Casimir bounds for a Heisenberg magnet on a tree of nine sites

Site i has spin sᵢ and spin vector Sᵢ (ħ = 1). Enclose the lowest eigenvalue E₀ of
  (a) H = 4S₁·S₂ + 3S₂·S₃ + 3S₃·S₄ + S₃·S₅ + 4S₄·S₆ + S₅·S₇ + 3S₅·S₈ + 4S₈·S₉, with spin 2 on sites 1, 2, 3, 4 and 6; 1 on sites 5 and 7; 3/2 on sites 8 and 9
  (b) H = S₁·S₂ + S₂·S₃ + S₃·S₄ + S₃·S₅ + S₄·S₆ + S₅·S₇ + S₅·S₈ + S₈·S₉, with spin 1/2 on sites 1, 2, 3, 4, 5, 6, 8 and 9; 5/2 on site 7
  (c) H = S₁·S₂ + 2S₂·S₃ + 2S₃·S₄ + 2S₃·S₅ + S₄·S₆ + S₅·S₇ + 2S₅·S₈ + 2S₈·S₉, with spin 1/2 on sites 1, 2, 4, 5, 6, 7, 8 and 9; 1 on site 3
  (d) H = S₁·S₂ + 5S₂·S₃ + 5S₃·S₄ + 4S₃·S₅ + S₄·S₆ + 4S₅·S₇ + 4S₅·S₈ + 4S₈·S₉, with all spins 1/2

Bounds are rounded outwards (lower ones down, upper ones up). Percentages come from the rounded numbers as printed.

(a) Giving each term its own lowest eigenvalue, E₀ ≥ −223/2. Larger blocks can do better, and the addition of angular momenta solves some of them.

If the spins of two groups of sites add up to p ≥ q, the scalar product of their spin vectors is at least −q(p + 1). Allowing stars (a site with some of its neighbours), write H as the sum of the left sides in
  S₁·S₂ ≥ −2·3 = −6
  S₄·S₆ ≥ −6
  2S₈·S₉ ≥ −2·(3/2)·(5/2) = −15/2
  3S₂·(S₁ + S₃) ≥ −3·2·5 = −30
  3S₄·(S₃ + S₆) ≥ −30
  S₅·(S₃ + S₇ + S₈) ≥ −1·(11/2) = −11/2
  2S₈·(S₅ + S₉) ≥ −2·(3/2)·(7/2) = −21/2
The shared terms add up: 1 + 3 = 4 for S₁·S₂, S₄·S₆; 2 + 2 = 4 for S₈·S₉; 1 + 2 = 3 for S₅·S₈. So E₀ ≥ −191/2 = −95.5.

For an upper bound, take the state with
  S₁ + S₃ (spin 4) and S₂ coupled to spin 2 up, with scalar product −10 and ⟨S₁ᶻ⟩ = ⟨S₃ᶻ⟩ = 5/3, ⟨S₂ᶻ⟩ = −4/3
  S₅ + S₉ (spin 5/2) and S₈ coupled to spin 1 down, with scalar product −21/4 and ⟨S₅ᶻ⟩ = −7/10, ⟨S₈ᶻ⟩ = 3/4, ⟨S₉ᶻ⟩ = −21/20
  S₄ᶻ = −2, S₆ᶻ = 2, S₇ᶻ = 1
In a group of sites at its largest spin p, Sᵢ acts as sᵢ/p times the group's spin, and an inner bond gives sᵢsⱼ. The moments follow from a rule: if spins p and q are coupled to total spin S with Sᶻ = S, the first has the mean z component [S(S+1) + p(p+1) − q(q+1)]/(2S + 2). A bond between separate factors of the state gives ⟨Sᵢᶻ⟩⟨Sⱼᶻ⟩. This gives ⟨H⟩ = 4·(−5) + 3·(−5) + 3·(5/3)·(−2) + (5/3)·(−7/10) + 4·(−2)·2 − 7/10 + 3·(−21/10) + 4·(−63/20) = −2453/30 ≤ −81.7666.

Hence −95.5 ≤ E₀ ≤ −81.7666, a gap of 17% of the trial energy's depth below the spectrum's mean (at 0).

(b) Term by term, E₀ ≥ −7.

Allowing stars, write H as the sum of the left sides in
  S₈·S₉ ≥ −(1/2)·(3/2) = −3/4
  S₂·(S₁ + S₃) ≥ −(1/2)·2 = −1
  S₄·(S₃ + S₆) ≥ −1
  S₅·(S₃ + S₇ + S₈) ≥ −(1/2)·(9/2) = −9/4
So E₀ ≥ −5.

For an upper bound, take the state with
  S₁ + S₃ (spin 1) and S₂ coupled to spin 1/2 up, with scalar product −1 and ⟨S₁ᶻ⟩ = ⟨S₃ᶻ⟩ = 1/3, ⟨S₂ᶻ⟩ = −1/6
  S₅ and S₇ coupled to spin 2 up, with scalar product −7/4 and ⟨S₅ᶻ⟩ = −1/3, ⟨S₇ᶻ⟩ = 7/3
  the singlets S₄·S₆ = S₈·S₉ = −3/4
This gives ⟨H⟩ = −1/2 − 1/2 + (1/3)·(−1/3) − 3/4 − 7/4 − 3/4 = −157/36 ≤ −4.3611.

Hence −5 ≤ E₀ ≤ −4.3611, a gap of 15% of the trial energy's depth below the spectrum's mean (at 0). Numerically (uncertified) E₀ ≈ −4.6829, so the upper bound has 50% of the slack.

(c) Term by term, E₀ ≥ −45/4.

Allowing stars, write H as the sum of the left sides in
  S₈·S₉ ≥ −3/4
  S₂·(S₁ + S₃) ≥ −(1/2)·(5/2) = −5/4
  S₃·(S₂ + S₄ + S₅) ≥ −1·(5/2) = −5/2
  S₄·(S₃ + S₆) ≥ −5/4
  S₅·(S₃ + S₇ + S₈) ≥ −(1/2)·3 = −3/2
  S₈·(S₅ + S₉) ≥ −1
Here 1 + 1 = 2 for S₈·S₉, S₂·S₃, S₃·S₄, S₃·S₅, S₅·S₈. So E₀ ≥ −33/4 = −8.25.

For an upper bound, take the state with
  S₃ and S₂ + S₄ + S₅ (spin 3/2) coupled to spin 1/2 down, with scalar product −5/2 and ⟨S₂ᶻ⟩ = ⟨S₄ᶻ⟩ = ⟨S₅ᶻ⟩ = −5/18, ⟨S₃ᶻ⟩ = 1/3
  the singlet S₈·S₉ = −3/4
  S₁ᶻ = S₆ᶻ = S₇ᶻ = 1/2
This gives ⟨H⟩ = (1/2)·(−5/18) + 2·(−5/6) + 2·(−5/6) + 2·(−5/6) + (−5/18)·(1/2) + (−5/18)·(1/2) + 2·(−3/4) = −83/12 ≤ −6.9166.

Hence −8.25 ≤ E₀ ≤ −6.9166, a gap of 19% of the trial energy's depth below the spectrum's mean (at 0). Numerically E₀ ≈ −7.6165, so the upper bound has 52% of the slack.

(d) Term by term, E₀ ≥ −21.

Allowing stars, write H as the sum of the left sides in
  4S₈·S₉ ≥ −4·(1/2)·(3/2) = −3
  S₂·(S₁ + S₃) ≥ −1
  4S₃·(S₂ + S₄ + S₅) ≥ −4·(1/2)·(5/2) = −5
  S₄·(S₃ + S₆) ≥ −1
  4S₅·(S₇ + S₈) ≥ −4·(1/2)·2 = −4
Here 1 + 4 = 5 for S₂·S₃; 4 + 1 = 5 for S₃·S₄. So E₀ ≥ −14.

For an upper bound, take 2a − 2b + c + d, where a = (1,2)(3,4)(5,7)(8,9), b = (1,4)(2,3)(5,7)(8,9), c = (1,2)(3,4)(5,8)(7,9), d = (1,2)(3,5)(4,7)(8,9) are products of singlets (↑↓ − ↓↑)/√2, with the free spin up. Between two of them, Sᵢ·Sⱼ is −3/4 or 3/4 times the overlap if their bonds link i to j in an odd or even number of steps, and otherwise 0. So
  ⟨a|H|a⟩ = (3/4)(−1 − 5 − 4 − 4) = −21/2
  ⟨a|b⟩ = −1/2, ⟨a|H|b⟩ = (−3/8)(−1 − 5 − 5 − 4 − 4) = 57/8
  ⟨a|c⟩ = 1/2, ⟨a|H|c⟩ = (3/8)(−1 − 5 − 4 − 4 − 4) = −27/4
  ⟨a|d⟩ = 1/2, ⟨a|H|d⟩ = (3/8)(−1 − 5 − 4 − 4 − 4) = −27/4
  ⟨b|H|b⟩ = (3/4)(−5 − 4 − 4) = −39/4
  ⟨b|c⟩ = −1/4, ⟨b|H|c⟩ = (−3/16)(−1 − 5 − 5 − 4 − 4 − 4) = 69/16
  ⟨b|d⟩ = −1/4, ⟨b|H|d⟩ = (−3/16)(−1 − 5 − 5 − 4 − 4 − 4) = 69/16
  ⟨c|H|c⟩ = (3/4)(−1 − 5 − 4) = −15/2
  ⟨c|d⟩ = 1/4, ⟨c|H|d⟩ = (3/16)(−1 − 5 − 4 − 4 − 4 − 4) = −33/8
  ⟨d|H|d⟩ = (3/4)(−1 − 4 − 4) = −27/4
and ⟨H⟩ = [4·(−21/2) − 8·(57/8) + 4·(−27/4) + 4·(−27/4) + 4·(−39/4) − 4·(69/16) − 4·(69/16) − 15/2 + 2·(−33/8) − 27/4]/[4 − 8·(−1/2) + 4·(1/2) + 4·(1/2) + 4 − 4·(−1/4) − 4·(−1/4) + 1 + 2·(1/4) + 1] = −498/41 ≤ −12.1463.

Hence −14 ≤ E₀ ≤ −12.1463, a gap of 15% of the trial energy's depth below the spectrum's mean (at 0). Numerically E₀ ≈ −12.5385, so the lower bound has 79% of the slack.